The 3dπ level of SN²²⁺ at R = 0.8 bohr

An electron in ℝ³ has H = −½Δ − 16/r_A − 7/r_B in atomic units, with A and B fixed 0.8 apart. In ξ = (r_A+r_B)/0.8 and η = (r_B−r_A)/0.8, 3dπ has axial angular momentum m = 1, no node in ξ and one node in η. We enclose the 3dπ eigenvalue E.

Bounds are rounded outwards (lower ones down, upper ones up). Gaps and percentages come from the printed numbers, unless stated otherwise.

At R = 0 the level is the 3d state of charge 23, at −529/18. 2pπ and 3dπ never cross, so at large R they end at −32 (n = 2 on A) and −128/9 (n = 3 on A), 3dπ with parabolic numbers n₁ = 0, n₂ = 1.

With E = −(25/8)p², 2r_Ar_B(H−E) splits into
X = −∂(ξ²−1)∂ + 1/(ξ²−1) + p²(ξ²−1) − 18.4ξ on ξ > 1 and Y = −∂(1−η²)∂ + 1/(1−η²) + p²(1−η²) − 7.2η on |η| < 1.
Let α be X's lowest eigenvalue, and β Y's second. Both grow with p, and they cancel at the p of 3dπ. So any p and λ with α ≥ λ ≥ −β prove E ≥ −(25/8)p², and the reverse inequalities prove the reverse.

For a lower bound take p = 2.9 and λ = −11.7, and put ν = 18.4/2p = 92/29 and x = 5.8(ξ−1). Expand in Laguerre functions, f = √x e^(−x/2) Σ cₖLₖ⁽¹⁾(x), whose squared norms go as the binomials C(k+1,1). X is the diagonal 11.6(k+1) − ν(ν−1) − 18.4, plus D†D with D = x d/dx + x/2 − 63/29, minus 2.9/(x+11.6). D†D is a sum of squares that link neighbouring k. The last term is −1/4 plus more squares, since f²x/(x+11.6) is the minimum of (f−d)² + xd²/11.6 over a second series d with coefficients dₖ. Dropping the squares that reach k ≥ 2 can only lower X + 11.7. It leaves a diagonal tail ≥ 20.9 and this form, exact in the proof and rounded here:
−2.242c₀² + 18.72c₁² + (1.672c₀ + 2c₁)² + 0.25(c₀ − d₀)² + 0.5(c₁ − d₁)² + 0.04310(d₀ − d₁)².
Gaussian elimination, here and below on the exact form, gives the pivots 0.293 (d₀), 0.592 (c₀), 0.534 (d₁), 4.16 (c₁). Each negative one counts an eigenvalue under λ, and with no negative pivot, α ≥ −11.7.

On series Σ (2l+1)uₗPₗ⁽¹⁾(η) of associated Legendre functions, Y − 11.7 has the form Σ C(l+1,2)[(2l+1)(l²+l−18.9)uₗ² + 7.2(l+2)(uₗ−uₗ₊₁)² + 8.41(l+2)(l+3)(uₗ−uₗ₊₂)²/(2l+3)]. Dropping the squares that reach l ≥ 6 leaves a tail ≥ 23.1 and this symmetric 5×5 band matrix:
l | diagonal | to l+1 | to l+2 | pivot
1 | −8.916 | −21.6 | −20.18 | −8.92
2 | −13.41 | −86.4 | −72.09 | 38.9
3 | 201.0 | −216 | −168.2 | 211
4 | 819.1 | −432 | – | 298
5 | 2432 | – | – | 838
With one negative pivot, β ≥ 11.7 and E ≥ −(25/8)(2.9)² ≥ −26.29.

For an upper bound keep every square, but set the coefficients with k ≥ 2 or l ≥ 6 to zero, which can only raise α and β. At p = 2.85, λ = −11.91 and ν = 184/57, X + 11.91 gives
−2.532c₀² + 17.74c₁² + (1.728c₀ + 2c₁)² + 2(0.7281c₁)² + 0.25(c₀ − d₀)² + 0.5(c₁ − d₁)² + 0.04386(d₀ − d₁)² + 0.1316d₁²,
which is about −0.48 at (d₀, c₀, d₁, c₁) = (5, 6, 0, −1), so α < −11.91. Y − 11.91 gives Σ C(l+1,2)[(2l+1)(l²+l−19.11)uₗ² + 7.2(l+2)(uₗ−uₗ₊₁)² + 8.1225(l+2)(l+3)(uₗ−uₗ₊₂)²/(2l+3)]:
l | diagonal | to l+1 | to l+2 | pivot
1 | −10.24 | −21.6 | −19.49 | −10.2
2 | −19.03 | −86.4 | −69.62 | 26.6
3 | 185.7 | −216 | −162.5 | 146
4 | 1108 | −432 | – | 156
5 | 3672 | – | – | −654
With 2 negative pivots, β < 11.91 and E < −25.38.

Keeping N Laguerre and L Legendre terms, and tuning p, gives these bounds on E. The spreads are the distances between the two bounds on α, and on β, at the true p.
N | L | α spread | β spread | lower | upper | gap/(−E) | time
0 | 0 | – | – | −87.3 | none | – | 7 ms
2 | 3 | 0.02 | 3 | −30.4 | −24.6 | 23% | 8 ms
2 | 5 | 0.02 | 0.3 | −25.92 | −25.43 | 1.9% | 8 ms
2 | 7 | 0.02 | 0.001 | −25.500 | −25.460 | 0.16% | 8 ms
3 | 7 | 2×10⁻⁵ | 0.001 | −25.4703 | −25.4679 | 0.0094% | 7 ms
3 | 9 | 2×10⁻⁵ | 2×10⁻⁶ | −25.468084 | −25.468056 | 0.00011% | 7 ms
4 | 11 | 1×10⁻⁷ | 1×10⁻⁹ | −25.46806267 | −25.46806243 | 9.4×10⁻⁷% | 7 ms
The first row, with no squares, solves 4p + 9.2/p − 84.64/p² = 19.85. With long cuts but one whole group of squares omitted, the bound is −45.1 without p²(1−η²) (77% too low), −44.9 without 7.2(1−η) (76% too low), −28.8 without D†D (13% too low) and −25.539 without the differences of the dₖ (0.28% too low).

Uncertified, the eigenfunctions of X and Y for 3dπ have ⟨ξ⟩ = 1.468, ⟨ξ²⟩ = 2.258, ⟨η⟩ = −0.085 and ⟨η²⟩ = 0.280. So ⟨1/r_A⟩ = (5/2)(1.468 − 0.085)/(2.258 − 0.280) = 1.75, ⟨1/r_B⟩ = (5/2)(1.468 + 0.085)/(2.258 − 0.280) = 1.96. Their unrounded values give ⟨−½Δ⟩ = 16.3 and, by the virial theorem, dE/dR = 12.

Changing B's charge at R = 0.8, cuts that reach a gap of 0.01% before rounding give:
Z_B | p | N | L | E
0 | 2.1 | 3 | 8 | [−14.223, −14.222]
1.75 | 2.3 | 3 | 8 | [−16.676, −16.674]
3.5 | 2.5 | 3 | 8 | [−19.329, −19.327]
5.25 | 2.7 | 3 | 8 | [−22.233, −22.232]
7 | 2.9 | 3 | 7 | [−25.471, −25.467]
8.75 | 3.1 | 3 | 7 | [−29.149, −29.146]
10.5 | 3.3 | 3 | 7 | [−33.397, −33.394]